Ground-state bootstrap of a star of quartic oscillators

On the whole of ℝ⁴, with ħ = 1, H = ½(p_x² + p_y² + p_z² + p_w²) + V and
  V = 0.5(x² + y² + z² + w²) + 0.5(x⁴ + y⁴ + z⁴ + w⁴) − (xw + xy) + (x − z)².
Bound the ground energy E₀ on both sides.

Bounds, including derived ones, are rounded outwards (lower ones down, upper ones up). Widths and growth factors come from the printed numbers, and keep two significant digits.

Expanded, V = 0.5x⁴ + 0.5y⁴ + 0.5z⁴ + 0.5w⁴ + 1.5x² − xy − 2xz − xw + 0.5y² + 1.5z² + 0.5w². The ground state is invariant under (x, y, z, w) → (−x, −y, −z, −w) and (y, w) → (w, y). The partial derivatives of V are
  V_x = 2x³ + 3x − y − 2z − w
  V_y = 2y³ − x + y
  V_z = 2z³ − 2x + 3z
  V_w = 2w³ − x + w
Stationarity, ⟨[H, O]⟩ = 0, gives
  O = xp_x: ⟨p_x²⟩ = 2⟨x⁴⟩ + 3⟨x²⟩ − ⟨xy⟩ − 2⟨xz⟩ − ⟨xw⟩
  O = yp_y: ⟨p_y²⟩ = 2⟨y⁴⟩ − ⟨xy⟩ + ⟨y²⟩
  O = zp_z: ⟨p_z²⟩ = 2⟨z⁴⟩ − 2⟨xz⟩ + 3⟨z²⟩
  O = xp_y − yp_x: −2⟨x³y⟩ + 2⟨xy³⟩ − ⟨x²⟩ − 2⟨xy⟩ + ⟨y²⟩ + 2⟨yz⟩ + ⟨yw⟩ = 0
  O = xp_z − zp_x: −2⟨x³z⟩ + 2⟨xz³⟩ − 2⟨x²⟩ + ⟨yz⟩ + 2⟨z²⟩ + ⟨zw⟩ = 0
  O = xp_w − wp_x: −2⟨x³w⟩ + 2⟨xw³⟩ − ⟨x²⟩ − 2⟨xw⟩ + ⟨yw⟩ + 2⟨zw⟩ + ⟨w²⟩ = 0
So E₀ = ⟨ε⟩, with ε = 1.5x⁴ + 1.5y⁴ + 1.5z⁴ + 1.5w⁴ + 3x² − 2xy − 4xz − 2xw + y² + 3z² + w².

Every state has ⟨O†O⟩ ≥ 0, and the ground state also has ⟨O†[H, O]⟩ ≥ 0, as O cannot lower its energy. For O = ∂_x + W, with a polynomial W, these are ⟨P⟩ ≥ 0 and ⟨N⟩ ≥ 0, where
  P = xV_x + W² − W_x, N = ½V_xx − 2WV_x + 0.5|∇W|², and likewise in the other variables.

From below:
  O = ∂_x + 1.8x − 0.34y − 0.57z − 0.34w: P₁ = 2x⁴ + 6.24x² − 2.224xy − 4.052xz − 2.224xw + 0.1156y² + 0.3876yz + 0.2312yw + 0.3249z² + 0.3876zw + 0.1156w² − 1.8
  O = ∂_y − 0.34x + 1.3y − 0.06z − 0.05w: P₂ = 2y⁴ + 0.1156x² − 1.884xy + 0.0408xz + 0.034xw + 2.69y² − 0.156yz − 0.13yw + 0.0036z² + 0.006zw + 0.0025w² − 1.3
  O = ∂_z − 0.57x − 0.06y + 1.8z − 0.06w: P₃ = 2z⁴ + 0.3249x² + 0.0684xy − 4.052xz + 0.0684xw + 0.0036y² − 0.216yz + 0.0072yw + 6.24z² − 0.216zw + 0.0036w² − 1.8
  O = ∂_w − 0.34x − 0.05y − 0.06z + 1.3w: P₄ = 2w⁴ + 0.1156x² + 0.034xy + 0.0408xz − 1.884xw + 0.0025y² + 0.006yz − 0.13yw + 0.0036z² − 0.156zw + 2.69w² − 1.3
  ε − 0.5P₁ − 0.5P₂ − 0.5P₃ − 0.5P₄ = 0.5x⁴ + 0.5y⁴ + 0.5z⁴ + 0.5w⁴ − 0.39805x² + 0.0028xy + 0.0112xz + 0.0028xw − 0.40585y² − 0.0108yz + 0.0108yw − 0.28605z² − 0.0108zw − 0.40585w² + 3.1
This is 2.79 plus a sum of squares, whose exact Gram matrix has size 11.
Hence E₀ ≥ 2.79.

From above:
  O = ∂_x + 2.5x: N₅ = −10x⁴ − 12x² + 5xy + 10xz + 5xw + 4.625
  O = ∂_y + 2.1y: N₆ = −8.4y⁴ + 4.2xy − 1.2y² + 2.705
  O = ∂_z + 2.4z: N₇ = −9.6z⁴ + 9.6xz − 11.4z² + 4.38
  O = ∂_w + 2.1w: N₈ = −8.4w⁴ + 4.2xw − 1.2w² + 2.705
  −ε − 0.2N₅ − 0.24N₆ − 0.21N₇ − 0.24N₈ = 0.5x⁴ + 0.516y⁴ + 0.516z⁴ + 0.516w⁴ − 0.6x² − 0.008xy − 0.016xz − 0.008xw − 0.712y² − 0.606z² − 0.712w² − 3.1432
This equals −4.04 + vᵀGv, where the positive pivots of G's Gaussian elimination show that it is a sum of squares:
  v = (w², z², y², xw, xz, xy, x², 1), G = [0.516, 0, 0, 0, 0, 0, −0.004, −0.356; 0, 0.516, 0, 0, 0, 0, −0.008, −0.303; 0, 0, 0.516, 0, 0, 0, −0.004, −0.356; 0, 0, 0, 0.008, 0, 0, 0, −0.004; 0, 0, 0, 0, 0.016, 0, 0, −0.008; 0, 0, 0, 0, 0, 0.008, 0, −0.004; −0.004, −0.008, −0.004, 0, 0, 0, 0.5, −0.3; −0.356, −0.303, −0.356, −0.004, −0.008, −0.004, −0.3, 0.8968], pivots ≈ 0.52, 0.52, 0.52, 0.0080, 0.016, 0.0080, 0.50, 0.027
Hence E₀ ≤ 4.04.

Give weight 1 to x, y, z and w and weight 2 to each momentum. Both conditions, for all O up to a total weight, and stationarity, for products of two such O, form a semidefinite program in the moments. Its least and greatest ⟨H⟩ bound E₀, and its duals are checked exactly. The width between the bounds is relative to the zero-point energy, E₀ − min V ≈ 3.22.

constraints | free moments | lower | upper | width | seconds
⟨V⟩ with position moments only | 29 | −0.0050 | none | — | 0.05
weight 2, without ⟨O†[H, O]⟩ ≥ 0 | 26 | 2.81 | none | — | 0.06
weight 2 (19 operators) | 26 | 2.81 | 3.90 | 0.34 | 0.1
weight 3 (55 operators) | 88 | 3.2151 | 3.248 | 0.010 | 0.9
weight 4 (140 operators) | 228 | 3.2173106 | 3.21759 | 8.7×10⁻⁵ | 19

Trial states give E₀ ≤ 3.33 (Hartree product) and E₀ ≤ 3.2173196 (15 oscillator states a variable). The bootstrap's upper bound passes the first at weight 3.

With constraints left out at weight 3, each bound's distance from the opposite end of the best interval, [3.2173106, 3.2173196], grows by the factor in brackets:

restriction | lower | upper
momenta appear in no product | 3.2101 (×3.3) | 3.71 (×16)
no O above weight 2 mixes three variables | 3.2151 (×1.0) | 3.248 (×1.0)
no O of weight 3 acts on x | 3.130 (×39) | 3.37 (×5.0)
no O of weight 3 acts on y or w | 2.98 (×110) | 3.61 (×13)
no O of weight 3 acts on z | 3.141 (×34) | 3.35 (×4.3)

The same constraints bound other means. The further columns are uncertified.

mean of | certified at weight 3 | a loose optimum at weight 2, without ⟨O†[H, O]⟩ ≥ 0 | Hartree product state
x² | [0.2709, 0.2794] | 0.36 | 0.24
y² | [0.308, 0.320] | 0.41 | 0.31
z² | [0.2570, 0.2620] | 0.32 | 0.24
xy | [0.0459, 0.0540] | 0.10 | 0 within 10⁻⁴
zw | [0.0154, 0.0211] | 0.048 | 0 within 10⁻⁴
yw | [0.008, 0.019] | 0.044 | 0 within 10⁻⁴
x⁴ | [0.212, 0.225] | 0.13 | 0.16
p_x² | [1.022, 1.033] | 0.89 | 1.05

O = x + 0.79y + 0.64z + 0.79w − 0.06x³ − 0.03x²y − 0.03x²w has zero mean, ⟨O[H, O]⟩ ≤ 1.2667 and ⟨O²⟩ ≥ 0.9893, so E₁ − E₀ ≤ 1.281 (diagonalization gives 1.225). The variance of z is at least 0.257, so the dipole sum rule makes its polarizability at least 4 × 0.257² ≥ 0.264. The harmonic approximation min V + ½Σω, with min V ≈ −0.0049 and ω ≈ 0.45, 1.14, 1.45, 2.35, gives 2.6901, which is provably too low.